Raising a lower bound with T1 and T2 operators, a few at a time: one C–O σ and one π bond of Cu(CN)(CO)₅

Cu(CN)(CO)₅, octahedral at the metal. Bond lengths in Å: C12–O13 1.15. We keep 4 electrons in 4 localized RHF/6-31G orbitals, and freeze the other 108. Filled in the mean field: 1 = σ(C12–O13), 2 = π(C12–O13). Empty: 3 = π*(C12–O13), 4 = σ*(C12–O13).

Let a_p and b_p remove an up and a down electron from orbital p, and E_pq = a_p†a_q + b_p†b_q. Then H = Σ h_pq E_pq + ½ Σ (pq|rs) (E_pq E_rs − δ_qr E_ps) is defined by these rounded integrals, with h_pq = h_qp and (pq|rs) = (qp|rs) = (rs|pq). Any others are set to zero. That can drop small repulsion integrals, apart from their mean field, which we add to h. With that and the rounding, this H is only a model of the active space. Energies are in millihartree.
h11 = −3686, h22 = −2557, h33 = −1888, h44 = −1682, h14 = 288, h23 = 254
(11|11) = 942, (11|22) = 668, (11|33) = 579, (11|44) = 766, (22|22) = 628, (22|33) = 520, (22|44) = 584, (33|33) = 565, (33|44) = 564, (44|44) = 693
(12|12) = 83, (13|13) = 26, (14|14) = 166, (23|23) = 147, (24|24) = 32, (34|34) = 41
(11|14) = −108, (11|23) = −75, (22|14) = −98, (22|23) = −115, (33|14) = 11, (33|23) = 23, (44|14) = −49, (44|23) = −29
(12|13) = −10, (12|24) = −16, (12|34) = 49, (13|24) = 27, (13|34) = 6, (14|23) = 118

E₀ is the lowest energy of this finite-basis H for N↑ = 2 up and N↓ = 2 down electrons. Write u_p = a_p†a_p and d_p = b_p†b_p for the occupations. ⟨H⟩ is linear in the moments, the expectation values of normal-ordered products, which make up the reduced density matrices (RDMs). As H is real, we can take the state to be real, so that a product and its adjoint have the same moment. We also average every state over exchanging up and down, so that ⟨d1⟩ = ⟨u1⟩ and so on. Minimizing ⟨H⟩ over all values of the moments that meet a chosen set of necessary conditions is a semidefinite program, and gives a lower bound (the variational 2-RDM method, or bootstrap).

The N-representability conditions that we impose are:
- Sum rules: ⟨(N↑ − 2)X⟩ = ⟨(N↓ − 2)X⟩ = 0, where X is 1, a_p†a_q or b_p†b_q.
- The square O†O has ⟨O†O⟩ ≥ 0 for every real combination O of the operators in a chosen basis, so that their moment matrix ⟨A†B⟩ is positive semidefinite. It has a block for each way of changing N↑ and N↓, up to exchanging them: a†a (with b†b and 1), a†b, aa, ba, a†a†, a†b†, a and a†. Complete blocks give the P (pair), Q (hole pair) and G (particle–hole) conditions.

For a cubic operator O, the three-body terms cancel in the anticommutator {O†, O} = O†O + OO†, which we take as its square. So ⟨{O†, O}⟩ ≥ 0 is one more condition on the same moments (Erdahl). Cubic operators in the basis get blocks of their own, with entries ⟨{A†, B}⟩. The blocks are a†aa (with b†ba) and b†aa, which if complete give the T2 condition, and aaa and baa, which give T1. As in the T2′ condition, block a†aa can also take linear operators L′ and L″, through ⟨(O + L′)†(O + L′) + (O + L″)(O + L″)†⟩ ≥ 0.

This H is small enough to diagonalize, so we do that first. To make a trial state, we take the main kets of the exact lowest state, and optimize and round their amplitudes. This trial state, which we don't normalize, gives an upper bound. In its kets, pq creates the singlet pair a_p†b_q† + a_q†b_p†, and pp creates a_p†b_p†.
ψ = 1000|11 22⟩ − 140|11 33⟩ − 43|22 44⟩ + 41|11 23⟩ − 29|14 23⟩ + 17|12 34⟩ − 14|11 44⟩ + 10|14 33⟩ + 9|33 44⟩ − 8|22 33⟩
Its energy is U ≈ −8455.292, and its correlation energy, counted from its first ket, is 45. The orbitals hold 1.99, 1.95, 0.05 and 0.01 electrons. By the gap we mean U minus the lower bound, and by a gain or loss a rise or fall of the lower bound. We also use E₀ to judge our progress and decide when to stop.

We start with every linear and quadratic operator in the basis. The bound is then −8456.206.

At each step we look for single operators or small groups that would rule out the current minimizer, and shortlist them, mainly by cheap estimates that use ψ. We try each candidate by solving again, and keep the one that raises the bound most per operator. Those that we show or work through are picked afterwards: the winner, and a sample that favours large gains and violations. Choices are made before rounding, and ties or very near ties are broken arbitrarily. Gains, losses and computed bounds follow from the rounded gaps, so a very small gain or loss shows as zero. Moments, matrix entries, weights and other diagnostics are each rounded from unrounded values, so they can disagree in the last digits, or show as zero when small. Numbers are computed in floating point unless they are called proved. Proved bounds are rounded outwards, and the windows between them come from the printed numbers, as do percentages. By the minimizer we mean the optimal moments, taken near their analytic centre if they aren't unique.

The dual solution is a certificate: it writes ⟨H⟩ as the bound plus nonnegative terms, such as weighted squares. A term's slack is its value in ψ, so the slacks add up to the gap and show where the bound, or ψ, falls short. In a tight certificate, an operator's square can therefore have a large weight only if the operator nearly annihilates ψ. A certificate's split into squares isn't unique, so squares that we quote in different places can come from different splits. If a square averages to −v at the minimizer, forcing it up to zero should raise the bound by about kv²/2, where k is its stiffness. A new operator often gains more than that, since it allows other squares too. One extra solve gives the stiffness of every square: 1/k = gᵀ(∇²Φ)⁻¹g, where g is the gradient of that average with respect to the independent moments, and Φ = −μ Σ log det is the interior-point solver's barrier, summed over the blocks and scalar inequalities, at the central path's point with μ = gap/200.

Step 1. The gap is 0.914. We try 22 candidates, and show 10.
Slack in each block or other part of the certificate, leaving out any that rounds to zero: a†a 0.66, a†b 0.15, aa 0.02, ba 0.01, a†a† 0.02, a†b† 0.05.
add | lowest eigenvector of the enlarged matrix | eigenvalue −v | eigenvector's square in ψ | k | kv²/2 | gain
b1†a3a1, b2†a3a2 | 0.9 b2†a3a2 + 0.3 b1†a3a1 | −0.00055 | 0.000012 | 430000 | 0.065 | 0.073
b1†a4a1, b1†a3a2, b2†a2a1, b2†a4a2, b3†a4a2 | 0.7 b1†a3a2 − 0.5 b2†a4a2 − 0.4 b1†a4a1 + 0.3 b2†a2a1 + … | −0.00082 | 0.000023 | 560000 | 0.19 | 0.276
b1†a3a2, b2†a4a2 | b1†a3a2 − 0.2 b2†a4a2 | −0.00033 | 0.000083 | 1400000 | 0.076 | 0.073
b1†a3a2, b2†a4a2, b3†a4a2 | b1†a3a2 − 0.2 b2†a4a2 − 0.07 b3†a4a2 | −0.00040 | 0.000029 | 1000000 | 0.080 | 0.082
b3†a4a1 | b3†a4a1 | −0.00015 | 0.00025 | 690000 | 0.008 | 0.007
b3†a4a1, b3†a3a2, b4†a4a2 | 0.7 b3†a4a1 − 0.6 b3†a3a2 − 0.4 b4†a4a2 | −0.00070 | 0.000023 | 470000 | 0.12 | 0.158
b2a3a1, b3a3a1, b1a4a1, b1a3a2, b2a4a3 | 0.7 b1a4a1 + 0.5 b2a3a1 − 0.4 b1a3a2 + 0.3 b2a4a3 + … | −0.00082 | 0.000023 | 560000 | 0.19 | 0.276
b2a3a1, b3a3a1, b1a4a1, b2a4a3 | 0.8 b1a4a1 + 0.4 b2a3a1 + 0.3 b2a4a3 + 0.2 b3a3a1 | −0.00064 | 0.000031 | 660000 | 0.14 | 0.137
b2a3a1, b1a4a1 | b1a4a1 + 0.2 b2a3a1 | −0.00033 | 0.000083 | 1400000 | 0.076 | 0.073
b2a4a1, b1a4a2 | 0.9 b2a4a1 − 0.3 b1a4a2 | −0.00055 | 0.000012 | 430000 | 0.065 | 0.073
We keep b1†a4a1, b1†a3a2, b2†a2a1, b2†a4a2 and b3†a4a2.

Step 2. The gap is 0.638. We try 23 candidates, and show 8.
(a) The minimizer has ⟨d2a2†a3⟩ = 0.0418 (0.0397 in ψ; coefficient −460 in ⟨H⟩, counting every term with this moment). For A = b2†a2a1, B = b2†a3a1 and C = b3†a4a2,
⟨{A†, A}⟩ = ⟨u2⟩ + ⟨u1u2⟩ − ⟨u1d2⟩ − ⟨u2d2⟩ = 0.00281
⟨{A†, B}⟩ = ⟨u1a2†a3⟩ − ⟨d2a2†a3⟩ = −0.00658, ⟨{B†, B}⟩ = ⟨u2⟩ + ⟨u1u3⟩ − ⟨u1d2⟩ − ⟨u2d3⟩ = 0.0220
⟨{A†, C}⟩ = ⟨a1†b3†b2a4⟩ = 0.0052, ⟨{B†, C}⟩ = 0, ⟨{C†, C}⟩ = ⟨u3⟩ + ⟨u2u4⟩ − ⟨u2d3⟩ − ⟨u3d4⟩ = 0.022
So O = A + 0.3B − 0.2C has ⟨{O†, O}⟩ = −0.00036, against 0.00041 in ψ.
Adding b2†a3a1 would give the enlarged matrix the lowest eigenvalue −0.00060, whose eigenvector's square has stiffness 440000, which suggests a gain of 0.079. It gains 0.117.
(b) The minimizer has ⟨d2a1†a4⟩ = −0.0031 (−0.0012 in ψ; coefficient −392 in ⟨H⟩) and ⟨d2a2†a3⟩ = 0.0418 (0.0397 in ψ; coefficient −460 in ⟨H⟩). For A = b2a4a3, B = b2a3a1 and C = b2a4a2,
⟨{A†, A}⟩ = 1 − ⟨u2⟩ − ⟨u3⟩ − ⟨u4⟩ + ⟨u2d3⟩ + ⟨u2d4⟩ + ⟨u3u4⟩ = 0.00281
⟨{A†, B}⟩ = ⟨a1†a4⟩ − ⟨u3a1†a4⟩ − ⟨d2a1†a4⟩ = −0.00057, ⟨{B†, B}⟩ = 1 − ⟨u1⟩ − ⟨u2⟩ − ⟨u3⟩ + ⟨u1u3⟩ + ⟨u1d2⟩ + ⟨u2d3⟩ = 0.0057
⟨{A†, C}⟩ = −⟨a2†a3⟩ + ⟨d2a2†a3⟩ + ⟨u4a2†a3⟩ = 0.00658, ⟨{B†, C}⟩ = ⟨a1†a3†a4a2⟩ = −0.00822, ⟨{C†, C}⟩ = 1 − 2⟨u2⟩ − ⟨u4⟩ + ⟨u2u4⟩ + ⟨u2d2⟩ + ⟨u2d4⟩ = 0.0220
So O = A − 0.6B − 0.5C has ⟨{O†, O}⟩ = −0.00047, against 0.00061 in ψ.
Adding b2a3a1, b2a4a2 and b2a4a3 would give eigenvalue −0.00029 and stiffness 300000, so we expect 0.013. They gain 0.015, though none of them helps alone.
(c) The minimizer has ⟨u1d4⟩ = 0.00282 (0.00315 in ψ). For A = b4a2a1 and B = b1a4a2,
⟨{A†, A}⟩ = 1 − ⟨u1⟩ − ⟨u2⟩ − ⟨u4⟩ + ⟨u1u2⟩ + ⟨u1d4⟩ + ⟨u2d4⟩ = 0.00119
⟨{A†, B}⟩ = −⟨a1†b4†b1a4⟩ = −0.00259, ⟨{B†, B}⟩ = 1 − ⟨u1⟩ − ⟨u2⟩ − ⟨u4⟩ + ⟨u1d2⟩ + ⟨u1d4⟩ + ⟨u2u4⟩ = 0.0041
So O = A + 0.6B has ⟨{O†, O}⟩ = −0.00044, against 0.000019 in ψ.
Adding b4a2a1 and b1a4a2 would give eigenvalue −0.00032 and stiffness 790000, so we expect 0.040. They gain 0.065, though neither helps alone.
Gains from other candidates: b1†a4a2, b4†a2a1 and b4†a4a3 → 0.019; b3†a4a3 → 0.086; b4a2a1, b1a3a1 and b4a4a2 → 0.013; b4a2a1, b1a3a1 and b4a4a3 → 0.019; b4a3a1 and b1a4a3 → 0.080.
We keep b2†a3a1, which takes two electrons from σ(C12–O13) and π*(C12–O13) and puts one into π(C12–O13).

Step 3. The gap is 0.521. We try 22 candidates, and show 9.
(a) The minimizer has ⟨u3d3⟩ = 0.0202 (0.0193 in ψ) and ⟨a2†b3†b4a4⟩ = −0.00021 (−0.00056 in ψ; coefficient 0 in ⟨H⟩). For A = b1†a4a1, B = b4†a3a2, C = b3†a4a3 and D = b2†a4a3,
⟨{A†, A}⟩ = ⟨u1⟩ + ⟨u1u4⟩ − ⟨u1d1⟩ − ⟨u1d4⟩ = 0.00044
⟨{A†, B}⟩ = 0, ⟨{B†, B}⟩ = ⟨u4⟩ + ⟨u2u3⟩ − ⟨u2d4⟩ − ⟨u3d4⟩ = 0.00013
⟨{A†, C}⟩ = −⟨a1†b3†b1a3⟩ = 0.00091, ⟨{B†, C}⟩ = ⟨a2†b3†b4a4⟩ = −0.00021, ⟨{C†, C}⟩ = ⟨u3⟩ + ⟨u3u4⟩ − ⟨u3d3⟩ − ⟨u3d4⟩ = 0.00302
⟨{A†, D}⟩ = −⟨a1†b2†b1a3⟩ = 0.0002, ⟨{B†, D}⟩ = ⟨a2†b2†b4a4⟩ = −0.0123, ⟨{C†, D}⟩ = ⟨a2†a3⟩ − ⟨d3a2†a3⟩ − ⟨d4a2†a3⟩ = 0.0419, ⟨{D†, D}⟩ = ⟨u2⟩ − ⟨u2d3⟩ − ⟨u2d4⟩ + ⟨u3u4⟩ = 0.97
So O = A + B − 0.8C + 0.05D has ⟨{O†, O}⟩ = −0.00075, against 0.00013 in ψ.
Adding b2†a4a3, b3†a4a3 and b4†a3a2 would give eigenvalue −0.00051 and stiffness 410000, so we expect 0.053. They gain 0.185, and separately they gain 0.051, 0.051 and 0.014.
(b) The minimizer has ⟨u3d3⟩ = 0.0202 (0.0193 in ψ). For A = b1†a4a1, B = b3†a4a3 and C = b3†a4a2,
⟨{A†, A}⟩ = ⟨u1⟩ + ⟨u1u4⟩ − ⟨u1d1⟩ − ⟨u1d4⟩ = 0.00044
⟨{A†, B}⟩ = −⟨a1†b3†b1a3⟩ = 0.00091, ⟨{B†, B}⟩ = ⟨u3⟩ + ⟨u3u4⟩ − ⟨u3d3⟩ − ⟨u3d4⟩ = 0.00302
⟨{A†, C}⟩ = −⟨a1†b2†b1a3⟩ = 0.00024, ⟨{B†, C}⟩ = ⟨u4a2†a3⟩ − ⟨d3a2†a3⟩ = 0.00636, ⟨{C†, C}⟩ = ⟨u3⟩ + ⟨u2u4⟩ − ⟨u2d3⟩ − ⟨u3d4⟩ = 0.0218
So O = A − 0.7B + 0.2C has ⟨{O†, O}⟩ = −0.00017, against 0.000084 in ψ.
Adding b3†a4a3 would give eigenvalue −0.00020 and stiffness 1300000, so we expect 0.026. It gains 0.051.
Gains from other candidates: b2†a4a3 → 0.051; b3†a4a3 and b4†a3a2 → 0.062; b4†a4a1 → 0.015; b4†a3a2 → 0.014; b4a3a1 and b3a4a1 → 0.008; b4a3a1 and b1a4a3 → 0.053; b2a3a2, b1a4a2 and b1a4a3 → 0.016.
We keep b2†a4a3, b3†a4a3 and b4†a3a2. To see why b3†a4a2 and b2†a4a3 go together, note that (b3†a4a2)†|11 33⟩ = −(b2†a4a3)†|11 22⟩. These kets have amplitudes −140 and 1000 in ψ, so they cancel in the adjoint of b3†a4a2 − 0.14 b2†a4a3. Its square averages to 0.0018 in ψ, against 0.021 for b3†a4a2 alone. The new certificate has b2†a4a3 in the square of b1†a4a1 + 0.98 b2†a2a1 − 0.97 b3†a4a3 + 0.63 b4†a3a2 − 0.51 b3†a4a2 + 0.12 b2†a4a3 + …, with weight 145, and its cross terms with b2†a4a3 supply 22 of the coefficient 64 of ⟨a2†b2†b4a4⟩ in ⟨H⟩.

Step 4. The gap is 0.336. We try 19 candidates, and show 9.
Slack by part: a†a 0.264, a†b 0.015, ba 0.014, a†b† 0.018, b†aa 0.025.
Terms with most slack, taking at most one from each block: the square of a1†a4 + b1†b4 + 0.32 a2†a3 + 0.32 b2†b3 + … with weight 707 has 0.17.
The minimizer has ⟨u3⟩ = 0.02443 (0.02410 in ψ). For A = b3a4a1 and B = b4a3a1,
⟨{A†, A}⟩ = 1 − ⟨u1⟩ − ⟨u3⟩ − ⟨u4⟩ + ⟨u1u4⟩ + ⟨u1d3⟩ + ⟨u3d4⟩ = 0.00038
⟨{A†, B}⟩ = ⟨a3†b4†b3a4⟩ = 0.00138, ⟨{B†, B}⟩ = 1 − ⟨u1⟩ − ⟨u3⟩ − ⟨u4⟩ + ⟨u1u3⟩ + ⟨u1d4⟩ + ⟨u3d4⟩ = 0.0039
So O = A − 0.3B has ⟨{O†, O}⟩ = −0.00010, against 0.000029 in ψ.
Adding b4a3a1 and b3a4a1 would give eigenvalue −0.000089 and stiffness 3600000, so we expect 0.014. They gain 0.023, though neither helps alone.
Other candidates:
add | eigenvector | −v | in ψ | k | kv²/2 | gain
b3†a2a1 | 0.7 b2†a3a1 − 0.5 b3†a4a3 + 0.5 b2†a4a2 − 0.07 b3†a2a1 + … | −0.00018 | 0.000035 | 3600000 | 0.058 | 0.047
b3†a3a1 | 0.6 b3†a3a1 + 0.6 b3†a4a2 + 0.4 b1†a4a1 − 0.3 b2†a3a1 + … | −0.00017 | 0.000035 | 2000000 | 0.029 | 0.041
b4†a4a1 | 0.7 b4†a4a1 − 0.5 b2†a2a1 + 0.4 b3†a4a3 − 0.2 b2†a3a1 + … | −0.00021 | 0.000018 | 1200000 | 0.026 | 0.025
b4a2a1, b2a3a2 | b2a3a2 − 0.3 b4a2a1 | −0.000025 | 0.000041 | 5100000 | 0.002 | 0.003
b1a3a1, b2a3a2, b4a4a3 | b2a3a2 − 0.05 b1a3a1 − 0.01 b4a4a3 | −0.000082 | 0.0000094 | 4700000 | 0.016 | 0.018
b3a4a1, b1a4a3 | 0.9 b3a4a1 + 0.4 b1a4a3 | −0.0000081 | 0.000033 | 4800000 | <0.001 | 0.000
b2a3a2, b1a4a2 | b2a3a2 + 0.2 b1a4a2 | −0.000062 | 0.000026 | 4300000 | 0.008 | 0.011
b4a3a2, b2a4a2, b2a4a3 | 0.9 b4a3a2 − 0.5 b2a4a3 + 0.1 b2a4a2 | −0.000075 | 0.000037 | 2100000 | 0.006 | 0.005
We keep b3†a2a1, which takes two electrons from σ(C12–O13) and π(C12–O13) and puts one into π*(C12–O13). Note that b2†a3a1|11 33⟩ = −b3†a2a1|11 22⟩. These kets have amplitudes −140 and 1000 in ψ, so they cancel in b2†a3a1 − 0.14 b3†a2a1. Its square averages to 0.0018 in ψ, against 0.021 for b2†a3a1 alone. The new certificate has b3†a2a1 in the square of b2†a3a1 − 0.66 b3†a4a3 + 0.6 b1†a3a2 − 0.09 b3†a2a1 + …, with weight 287, and its cross terms with b3†a2a1 supply 50 of the coefficient 294 of ⟨a2†b2†b3a3⟩ in ⟨H⟩.

Step 5. The gap is 0.289. We try 21 candidates, and show 8.
(a) The minimizer has ⟨u3⟩ = 0.02431 (0.02410 in ψ). For A = b3a4a1 and B = b4a3a1,
⟨{A†, A}⟩ = 1 − ⟨u1⟩ − ⟨u3⟩ − ⟨u4⟩ + ⟨u1u4⟩ + ⟨u1d3⟩ + ⟨u3d4⟩ = 0.000453
⟨{A†, B}⟩ = ⟨a3†b4†b3a4⟩ = 0.001438, ⟨{B†, B}⟩ = 1 − ⟨u1⟩ − ⟨u3⟩ − ⟨u4⟩ + ⟨u1u3⟩ + ⟨u1d4⟩ + ⟨u3d4⟩ = 0.00406
So O = A − 0.4B has ⟨{O†, O}⟩ = −0.000048, against 0.000019 in ψ.
Adding b4a3a1 and b3a4a1 would give eigenvalue −0.000051 and stiffness 3400000, so we expect 0.004. They gain 0.006, though neither helps alone.
(b) The minimizer has ⟨u4d4⟩ = 0.00228 (0.00206 in ψ). For A = b4†a4a1, B = b2†a2a1 and C = b3†a2a1,
⟨{A†, A}⟩ = ⟨u4⟩ + ⟨u1u4⟩ − ⟨u1d4⟩ − ⟨u4d4⟩ = 0.00046
⟨{A†, B}⟩ = −⟨a2†b4†b2a4⟩ = 0.00103, ⟨{B†, B}⟩ = ⟨u2⟩ + ⟨u1u2⟩ − ⟨u1d2⟩ − ⟨u2d2⟩ = 0.00325
⟨{A†, C}⟩ = −⟨a2†b4†b3a4⟩ = −0.0002, ⟨{B†, C}⟩ = ⟨a2†a3⟩ − ⟨d1a2†a3⟩ − ⟨d2a2†a3⟩ = −0.0409, ⟨{C†, C}⟩ = ⟨u3⟩ + ⟨u1u2⟩ − ⟨u1d3⟩ − ⟨u2d3⟩ = 0.97
So O = A − 0.6B − 0.03C has ⟨{O†, O}⟩ = −0.00019, against 0.000028 in ψ.
Adding b4†a4a1 would give eigenvalue −0.00018 and stiffness 2400000, so we expect 0.039. It gains 0.031.
(c) The minimizer has ⟨u3⟩ = 0.02431 (0.02410 in ψ). For A = b4a3a2, B = b2a4a3 and C = b3a4a3,
⟨{A†, A}⟩ = 1 − ⟨u2⟩ − ⟨u3⟩ − ⟨u4⟩ + ⟨u2u3⟩ + ⟨u2d4⟩ + ⟨u3d4⟩ = 0.00046
⟨{A†, B}⟩ = −⟨a2†b4†b2a4⟩ = 0.00103, ⟨{B†, B}⟩ = 1 − ⟨u2⟩ − ⟨u3⟩ − ⟨u4⟩ + ⟨u2d3⟩ + ⟨u2d4⟩ + ⟨u3u4⟩ = 0.00325
⟨{A†, C}⟩ = −⟨a2†b4†b3a4⟩ = −0.0002, ⟨{B†, C}⟩ = −⟨a2†a3⟩ + ⟨d3a2†a3⟩ + ⟨d4a2†a3⟩ = −0.0409, ⟨{C†, C}⟩ = 1 − 2⟨u3⟩ − ⟨u4⟩ + ⟨u3u4⟩ + ⟨u3d3⟩ + ⟨u3d4⟩ = 0.97
So O = A − 0.6B − 0.03C has ⟨{O†, O}⟩ = −0.00019, against 0.000028 in ψ.
Adding b4a3a2, b2a4a3 and b3a4a3 would give eigenvalue −0.00016 and stiffness 2700000, so we expect 0.035. They gain 0.023, though none of them helps alone.
Gains from other candidates: b2†a3a2, b4†a3a1 and b4†a4a3 → 0.015; b4a2a1 and b2a4a1 → 0.010; b4a2a1, b2a4a1 and b1a4a2 → 0.014; b4a2a1 and b1a4a2 → 0.005; b4a3a1 and b1a4a3 → 0.014.
We keep b4†a4a1, which takes two electrons from σ(C12–O13) and σ*(C12–O13) and puts one into σ*(C12–O13). The new certificate has b4†a4a1 in the square of b4†a3a2 + 0.86 b4†a4a1 − 0.27 b2†a2a1 + 0.17 b1†a4a1 + …, with weight 771, and its cross terms with b4†a4a1 supply −223 of the coefficient −432 of ⟨d1a1†a4⟩ in ⟨H⟩.

Step 6. The gap is 0.258. We try 6 candidates, and show 1.
Gains from some candidates: b3†a3a1 → 0.003.
A larger group can help where its members can't. So when progress is slow, we may also add many of a block's operators at once, and repeatedly drop those that the certificate needs least. Of the groups along the way that are small enough for one step (never over 14) and keep over 15% of the gain that the pruning starts with, we take the one that gains most per operator. Blocks that are hardly violated or lack fewer than four operators are left out. A dash means that the operators added gain too little to be worth pruning, or that pruning left no such group. In block a†aa the pruning starts from only 64 of the missing operators.
block | lowest eigenvalue if complete | missing operators | gain from all | group left by pruning | its gain | per operator
a†aa | −0.00046 | 96 | 0.236 | – | – | –
b†aa | −0.000091 | 13 | 0.029 | b1†a2a1, b1†a4a2, b1†a4a3, b2†a3a2, b3†a3a2, b4†a2a1, b4†a3a1, b4†a4a2, b4†a4a3 | 0.027 | 0.0030
baa | −0.000091 | 24 | 0.029 | b1a2a1, b4a2a1, b1a3a1, b4a3a1, b2a4a1, b3a4a1, b4a4a2, b1a4a3, b4a4a3 | 0.027 | 0.0030
We keep b3†a3a1, which takes two electrons from σ(C12–O13) and π*(C12–O13) and puts one into π*(C12–O13).

With 12 operators added, the bound is −8455.547 and the gap is 0.255. We stop here, after trying two more steps and undoing them, because they gain little per operator. The first one's best candidate, b1†a2a1, b1†a4a2, b1†a4a3, b2†a3a2, b3†a3a2, b4†a2a1, b4†a3a1, b4†a4a2 and b4†a4a3, found by adding many operators at once and pruning them, would gain 0.025, which is only 0.0028 per operator.

To judge what completing one block would gain, we can add up kv²/2 over the negative eigenvectors that it would have at the last minimizer:
block | lowest eigenvalue | Σ kv²/2 | gain
a†aa | −0.00045 | 0.20 | 0.233
b†aa | −0.000080 | 0.018 | 0.026
aaa | 0 | 0 | 0.000
baa | −0.000080 | 0.018 | 0.026
Completing every cubic block would leave a gap of 0.022.

To see which of the first 5 choices still matter, we take each out of the final basis in turn:
operators | gain when added | loss if removed now
b1†a4a1, b1†a3a2, b2†a2a1, b2†a4a2, b3†a4a2 | 0.276 | 0.264
b2†a3a1 | 0.117 | 0.009
b2†a4a3, b3†a4a3, b4†a3a2 | 0.185 | 0.220
b3†a2a1 | 0.047 | 0.015
b4†a4a1 | 0.031 | 0.029

Call an orbital full if it holds over 1.5 electrons in ψ, empty if under 0.5, and otherwise half-full. This is what the bound loses when a whole class of operators is taken out of the basis, leaving aside the constant and any linear operators:
takes electrons from | puts them into | operators | loss
empty, full | full | 4 | 0.048
full, full | full | 1 | 0.020
empty, empty | full | 1 | 0.023
full, full | empty | 1 | 0.015
empty, full | empty | 4 | 0.069
empty, empty | empty | 1 | 0.022

The sum-of-squares certificate for the conditions that we chose, rounded to rational numbers and verified in exact arithmetic, proves E₀ ≥ −8455.547. These are some of its main squares:
weight | operator | slack
1440 | a1†a4 + 0.18 b2†b3 + 0.15 b1†b4 + 0.1 a2†a3 + … | 0.096
1079 | b4†a3a2 + 0.47 b4†a4a1 − 0.29 b2†a2a1 + 0.19 b3†a4a2 + … | 0.002
681 | b1†a3a2 + 0.62 b3†a4a3 − 0.44 b1†a4a1 − 0.24 b2†a4a2 + … | 0.006
627 | b4†a4a1 + 0.4 b3†a3a1 − 0.2 b1†a4a1 + 0.08 b2†a3a1 + … | 0.001
247 | b1†a4a1 − 0.86 b2†a3a1 + 0.36 b3†a4a3 − 0.24 b2†a4a2 + … | 0.006
85 | b3†a4a3 − 0.86 b2†a3a1 − 0.25 b2†a2a1 − 0.2 b2†a4a2 + … | 0.003
Since b4†a3a2 takes an electron from the nearly empty π*(C12–O13), and its adjoint takes an electron from the nearly empty σ*(C12–O13), both nearly annihilate ψ, and its square averages to only 0.0003 there.
Since b1†a3a2 puts an electron into the nearly full σ(C12–O13), and its adjoint puts an electron into the nearly full π(C12–O13), both nearly annihilate ψ, and its square averages to only 0.0003 there.

With the trial state, we have proved −8455.547 ≤ E₀ ≤ −8455.292, a window of 0.255, or 0.57% of ψ's correlation energy. Our earlier diagonalization gave E₀ ≈ −8455.315, so the lower bound is off by 0.232 and the upper by 0.023.